Beyond T2 with three-electron density matrices: silylborane (H₃SiBH₂), (6e, 7o)

The model geometry is Cs, with these bond lengths in Å: B–Si 2.02; B–H1, B–H2 1.20; Si–H3 1.50; Si–H4, Si–H5 1.49. Angles: H3–Si–B 106°, H4–Si–B 114°, H1–B–Si 121°. Dihedrals: H3–Si–B–H1 −89°, H4–Si–B–H1 29°, H5–Si–B–H1 153°. H is the Coulomb Hamiltonian of 6 electrons in the 7 natural orbitals of a ¹A′ CASSCF/cc-pVDZ solution, with 9 inner orbitals (7 a′, 2 a″) kept full. This finite model is defined by its integrals in double precision, and its lower bounds say nothing about the continuum.

Orbitals (Cs labels; main atomic weights):
1 (a′): σ(Si–H4, Si–H5); H4/H5 1s 47%, Si 3s 29%
2 (a″): σ(Si–H4, Si–H5); H4/H5 1s 59%, Si 3p 40%
3 (a′): σ(B–Si); Si 3p 39%, B 2p 33%
4 (a′): σ*(B–Si, Si–H); H4/H5 1s 35%, Si 3s 25%, Si 3p 16%
5 (a″): σ*(Si–H4, Si–H5); Si 3p 53%, H4/H5 1s 40%
6 (a′): σ*(B–Si, Si–H3); B 2p 40%, Si 3s 15%, non-valence 29%
7 (a′): σ*(B–Si); Si 3p 48%, B 2p 18%, non-valence 13%

The determinant Φ with occupations |2220000⟩ lies at −316.4798 hartree. E is H's lowest singlet eigenvalue, in millihartree (mEh) from there, and −E will be called the correlation energy. How much of the gap that the two-electron conditions leave do the four three-electron conditions close, and which of them matter?

Energy bounds are rounded outwards (lower ones down, upper ones up). The gaps and percentages that follow come from the printed numbers.

⟨H⟩ is linear in the one- and two-electron density matrices (the moments), so its minimum under conditions that every state obeys is a lower bound, here certified in interval arithmetic. The minimizing moments are called the optimum. With annihilators a, occupations n = a†a and their total N, ⟨B†B⟩ ≥ 0 for any linear combination B of monomials aa (D), a†a† (Q) or a†a (G). For aaa (T1) or a†aa (T2), the three-electron terms cancel in ⟨B†B + BB†⟩ ≥ 0. The moments are spin-invariant, and obey the sum rules ⟨X(N − 6)⟩ = ⟨XS_z⟩ = 0 for X = 1 or a†a.

Full CI (260 ¹A′ functions) gives a state Ψ with the leading weights |2220000⟩ 0.964, |1121100⟩ 0.0062, |2200020⟩ 0.0055, |2200002⟩ 0.0033, |2020200⟩ 0.0029, |2022000⟩ 0.0025. Ψ proves E ≤ −46.3765 and is numerically exact, so a lower bound's gap to that is its own slack. With two-electron moments alone:
conditions | E ≥ | gap | gap over −E | seconds
DQG | −51.38 | 5.0035 | 11% | 0.4
DQG+T1 | −47.344 | 0.9675 | 2.1% | 0.7
DQG+T1+T2 | −46.4111 | 0.0346 | 0.075% | 4.0

T1 and T2 each ask only that a sum of two squares be positive. With three-electron moments as further unknowns, each square can be held positive alone: ⟨B†B⟩ ≥ 0 for B of type aaa (D3) and a†a†a† (Q3), which add up to T1, and a†aa (E3) and a†a†a (F3), which add up to T2. The sum rules, now also with X = a†a†aa, tie the 20 electron triples to the 15 pairs. The unknowns grow from 365 to 3,903, and the new conditions are matrices of these sizes, by spatial symmetry.
operators | a′ | a″
D3, Q3, spin 1/2 | 60 | 52
D3, Q3, spin 3/2 | 15 | 20
E3, F3, spin 1/2 | 185 | 158
E3, F3, spin 3/2 | 75 | 72

Each line below adds some of them to DQG+T1+T2. An eigenvalue is the least value of a condition's mean square over B with coefficients of norm 1, and the last column has those below −10⁻⁵ of the conditions left out, at the optimum found. That optimum is uncertified. Its three-electron moments do not enter ⟨H⟩ and need not be unique, so one violated inequality can sometimes be mended at no cost, even where the whole condition cannot.
added | E ≥ | gap over −E | share of the DQG+T1+T2 gap closed | seconds | eigenvalues
D3 and Q3 | −46.4106 | 0.074% | 1.4% | 83 | E3 −0.00046, F3 −0.00052
E3 | −46.3856 | 0.020% | 74% | 90 | Q3 −0.00004, F3 −0.00008
F3 | −46.3953 | 0.041% | 46% | 83 | D3 −0.00037, E3 −0.00050
E3 and F3 | −46.3786 | 0.0045% | 94% | 89 | –
all four | −46.3785 | 0.0043% | 94% | 86 | –

With D3 and Q3, the optimum violates F3, for example on orbitals 1 [σ(Si–H4, Si–H5)], 3 [σ(B–Si)], 6 [σ*(B–Si, Si–H3)] and 7 [σ*(B–Si)]. Take B₁ = a†₃↑a†₆↑a₇↓ and B₂ = a†₁↑a†₃↑a₃↓.
rounded mean of | Ψ | optimum
B₁†B₁ = (1−n₃↑)(1−n₆↑)n₇↓ = n₇↓ − n₃↑n₇↓ − n₆↑n₇↓ + n₃↑n₆↑n₇↓ | 0.004799 | 0.004817
B₂†B₂ = (1−n₁↑)(1−n₃↑)n₃↓ | 0.000095 | 0.000062
B₁†B₂ = −(1−n₃↑)a†₁↑a†₇↓a₆↑a₃↓ | −0.000613 | −0.000617
In the last column the cross term's size exceeds the Cauchy–Schwarz limit √(0.004817×0.000062) = 0.000546. For B = B₁ + 7B₂, ⟨B†B⟩ = 0.004817 + 49×0.000062 − 14×0.000617 = −0.000783, against 0.000872 in Ψ. T2 lets this pass, because the optimum's ⟨BB†⟩ is about 0.044, which makes up for it. Imposing this 2×2 block alone gains next to nothing.

With F3, the optimum violates E3, for example on orbitals 4 [σ*(B–Si, Si–H)], 5 [σ*(Si–H4, Si–H5)], 6 [σ*(B–Si, Si–H3)] and 7 [σ*(B–Si)]. Take B₁ = a†₅↓a₆↑a₄↑ and B₂ = a†₆↓a₇↑a₅↑.
rounded mean of | Ψ | optimum
B₁†B₁ = n₄↑(1−n₅↓)n₆↑ = n₄↑n₆↑ − n₄↑n₅↓n₆↑ | 0.00008 | 0.00012
B₂†B₂ = n₅↑(1−n₆↓)n₇↑ | 0.00008 | 0.00006
B₁†B₂ = a†₄↑a†₆↑a₅↓a†₆↓a₇↑a₅↑ = a†₄↑a†₆↑a†₆↓a₇↑a₅↓a₅↑ | 0.00001 | 0.00019
In the last column the cross term's size exceeds the Cauchy–Schwarz limit √(0.00012×0.00006) = 0.00008. For B = B₁ − B₂, ⟨B†B⟩ = 0.00012 + 0.00006 − 2×0.00019 = −0.00020, against 0.00014 in Ψ. T2 lets this pass, because the optimum's ⟨BB†⟩ is about 0.012, which makes up for it. Imposing this 2×2 block alone gains next to nothing.

The optima can be compared with Ψ. In this selection, n with no arrow counts both spins, and S is an orbital's spin.
rounded mean of | Ψ | all four | DQG+T1+T2 | DQG
n₁ | 1.983 | 1.983 | 1.983 | 1.980
n₂ | 1.977 | 1.977 | 1.977 | 1.975
n₃ | 1.966 | 1.966 | 1.966 | 1.963
n₄ | 0.027 | 0.027 | 0.027 | 0.027
n₅ | 0.017 | 0.017 | 0.017 | 0.020
n₆ | 0.016 | 0.016 | 0.016 | 0.018
n₇ | 0.013 | 0.013 | 0.013 | 0.017
a†₆↑a†₆↓a₃↓a₃↑ | −0.074 | −0.074 | −0.074 | −0.075
a†₇↑a†₇↓a₃↓a₃↑ | −0.057 | −0.057 | −0.057 | −0.055
a†₅↑a†₅↓a₂↓a₂↑ | −0.054 | −0.054 | −0.054 | −0.059
S₁·S₂ | −0.006 | −0.006 | −0.006 | −0.004
S₄·S₅ | −0.005 | −0.005 | −0.005 | −0.005

So −46.3785 ≤ E ≤ −46.3765. The three-electron conditions divide the gap by about 0.0346/0.0020 = 17, for 22 times the run time.